A sum of squares for three coupled anharmonic coordinates

(a) A particle in three dimensions has H = −∇² + V with V = x⁴/4 + 2x²z² + y⁴/2 + 4y²z² + xy + z² (ħ²/2m = 1). E₀ is its lowest energy. Enclose E₀ between a sum of squares and a Gaussian.
(b) As in (a), with V = x⁴/4 + 2x²z² + y⁴ + 4y²z² + xy + z².
(c) As in (a), with V = x⁴/4 + 2x²z² + 2y⁴ + 4y²z² + xy + z².

Bounds are rounded outwards (lower ones down, upper ones up). Gaps and percentages come from the rounded numbers as printed.

(a) For any real vector field W, H = ΣAᵢ†Aᵢ + U with Aᵢ = ∂ᵢ + Wᵢ and U = V + div W − |W|². So E₀ ≥ min U.

W = (x/2, y/2, z/2) has div W = 3/2 and |W|² = x²/4 + y²/4 + z²/4, so
  U = x⁴/4 + 2x²z² + y⁴/2 + 4y²z² − x²/4 + xy − y²/4 + 3z²/4 + 3/2
    = (1/4)(x² − y² − 1/2)² + (1/4)(y² − 1)² + (1/2)(xy + 1)² + 2x²z² + 4y²z² + 3z²/4 + 11/16
and E₀ ≥ 11/16 > 0.68.

W = (x/2, y/2, z) has div W = 2 and |W|² = x²/4 + y²/4 + z², so
  U = x⁴/4 + 2x²z² + y⁴/2 + 4y²z² − x²/4 + xy − y²/4 + 2
    = (1/4)(x² − 3/2)² + (1/2)(y² − 3/4)² + 2x²z² + 4y²z² + (1/2)(x + y)² + 37/32
and E₀ ≥ 37/32 > 1.15.

W = (2x/3 + y/3, x/3 + 2y/3, z) has div W = 7/3 and |W|² = 5x²/9 + 8xy/9 + 5y²/9 + z², so
  U = x⁴/4 + 2x²z² + y⁴/2 + 4y²z² − 5x²/9 + xy/9 − 5y²/9 + 7/3
    = (1/4)(x² − y²/3 − 10/9)² + (17/36)(y² − 40/51)² + (1/6)(xy + 1/3)² + 2x²z² + 4y²z² + 175/102
and E₀ ≥ 175/102 > 1.71.

Upper bound. Let ψ² be Gaussian with covariance C = [[α, κ, 0], [κ, β, 0], [0, 0, δ]] and mean 0, so that its kinetic energy is tr C⁻¹/4. Here ⟨V⟩ = 3α²/4 + 2αδ + 3β²/2 + 4βδ + κ + δ. With α = 2/5, β = 2/5, δ = 3/10 and κ = −3/50, E₀ ≤ (250/391 + 250/391 + 5/6) + (3/25 + 6/25 + 6/25 + 12/25 − 3/50 + 3/10) < 3.44.

So 1.71 ≤ E₀ ≤ 3.44, a gap of 47% of the zero-point energy (3.68). Numerically (uncertified) E₀ ≈ 3.323. On the same scale the lower bounds 0.68, 1.15 and 1.71 miss it by 72%, 59% and 44%, and the upper by 3.2%.

(b) W = (x/2, y/2, z/2) has div W = 3/2 and |W|² = x²/4 + y²/4 + z²/4, so
  U = x⁴/4 + 2x²z² + y⁴ + 4y²z² − x²/4 + xy − y²/4 + 3z²/4 + 3/2
    = (1/4)(x² − y² − 1/2)² + (3/4)(y² − 1/3)² + (1/2)(xy + 1)² + 2x²z² + 4y²z² + 3z²/4 + 41/48
and E₀ ≥ 41/48 > 0.854.

W = (x/2, y, z) has div W = 5/2 and |W|² = x²/4 + y² + z², so
  U = x⁴/4 + 2x²z² + y⁴ + 4y²z² − x²/4 + xy − y² + 5/2
    = (1/4)(x² − 3/2)² + (y² − 3/4)² + 2x²z² + 4y²z² + (1/2)(x + y)² + 11/8
and E₀ ≥ 11/8 = 1.375.

W = (2x/3 + y/3, x/3 + y, z) has div W = 8/3 and |W|² = 5x²/9 + 10xy/9 + 10y²/9 + z², so
  U = x⁴/4 + 2x²z² + y⁴ + 4y²z² − 5x²/9 − xy/9 − 10y²/9 + 8/3
    = (1/4)(x² − y²/2 − 10/9)² + (15/16)(y² − 20/27)² + (1/4)(xy − 2/9)² + 2x²z² + 4y²z² + 445/243
and E₀ ≥ 445/243 > 1.831.

Upper bound. Here ⟨V⟩ = 3α²/4 + 2αδ + 3β² + 4βδ + κ + δ. With α = 2/5, β = 3/10, δ = 3/10 and κ = −1/25, E₀ ≤ (375/592 + 125/148 + 5/6) + (3/25 + 6/25 + 27/100 + 9/25 − 1/25 + 3/10) = 6325/1776 < 3.562.

So 1.831 ≤ E₀ ≤ 3.562, a gap of 46% of the zero-point energy (3.73). Numerically (uncertified) E₀ ≈ 3.4846. On the same scale the lower bounds 0.854, 1.375 and 1.831 miss it by 71%, 57% and 44%, and the upper by 2.1%.

(c) W = (2x/3, 2y/3, 2z/3) has div W = 2 and |W|² = 4x²/9 + 4y²/9 + 4z²/9, so
  U = x⁴/4 + 2x²z² + 2y⁴ + 4y²z² − 4x²/9 + xy − 4y²/9 + 5z²/9 + 2
    = (1/4)(x² − 2y² − 8/9)² + (y² − 2/3)² + (xy + 1/2)² + 2x²z² + 4y²z² + 5z²/9 + 359/324
and E₀ ≥ 359/324 > 1.10.

W = (x/2, y, z) has div W = 5/2 and |W|² = x²/4 + y² + z², so
  U = x⁴/4 + 2x²z² + 2y⁴ + 4y²z² − x²/4 + xy − y² + 5/2
    = (1/4)(x² − y² − 1/2)² + (7/4)(y² − 5/14)² + (1/2)(xy + 1)² + 2x²z² + 4y²z² + 12/7
and E₀ ≥ 12/7 > 1.71.

W = (3x/4 + y/4, x/4 + 5y/4, z) has div W = 3 and |W|² = 5x²/8 + xy + 13y²/8 + z², so
  U = x⁴/4 + 2x²z² + 2y⁴ + 4y²z² − 5x²/8 − 13y²/8 + 3
    = (1/4)(x² − 5/4)² + 2(y² − 13/32)² + 2x²z² + 4y²z² + 1167/512
and E₀ ≥ 1167/512 > 2.27.

Upper bound. Here ⟨V⟩ = 3α²/4 + 2αδ + 6β² + 4βδ + κ + δ. With α = 1/2, β = 1/4, δ = 1/4 and κ = 0, E₀ ≤ (1/2 + 1 + 1) + (3/16 + 1/4 + 3/8 + 1/4 + 1/4) = 61/16 < 3.82.

So 2.27 ≤ E₀ ≤ 3.82, a gap of 40% of the zero-point energy (3.88). Numerically (uncertified) E₀ ≈ 3.706. On the same scale the lower bounds 1.10, 1.71 and 2.27 miss it by 67%, 51% and 37%, and the upper by 2.9%.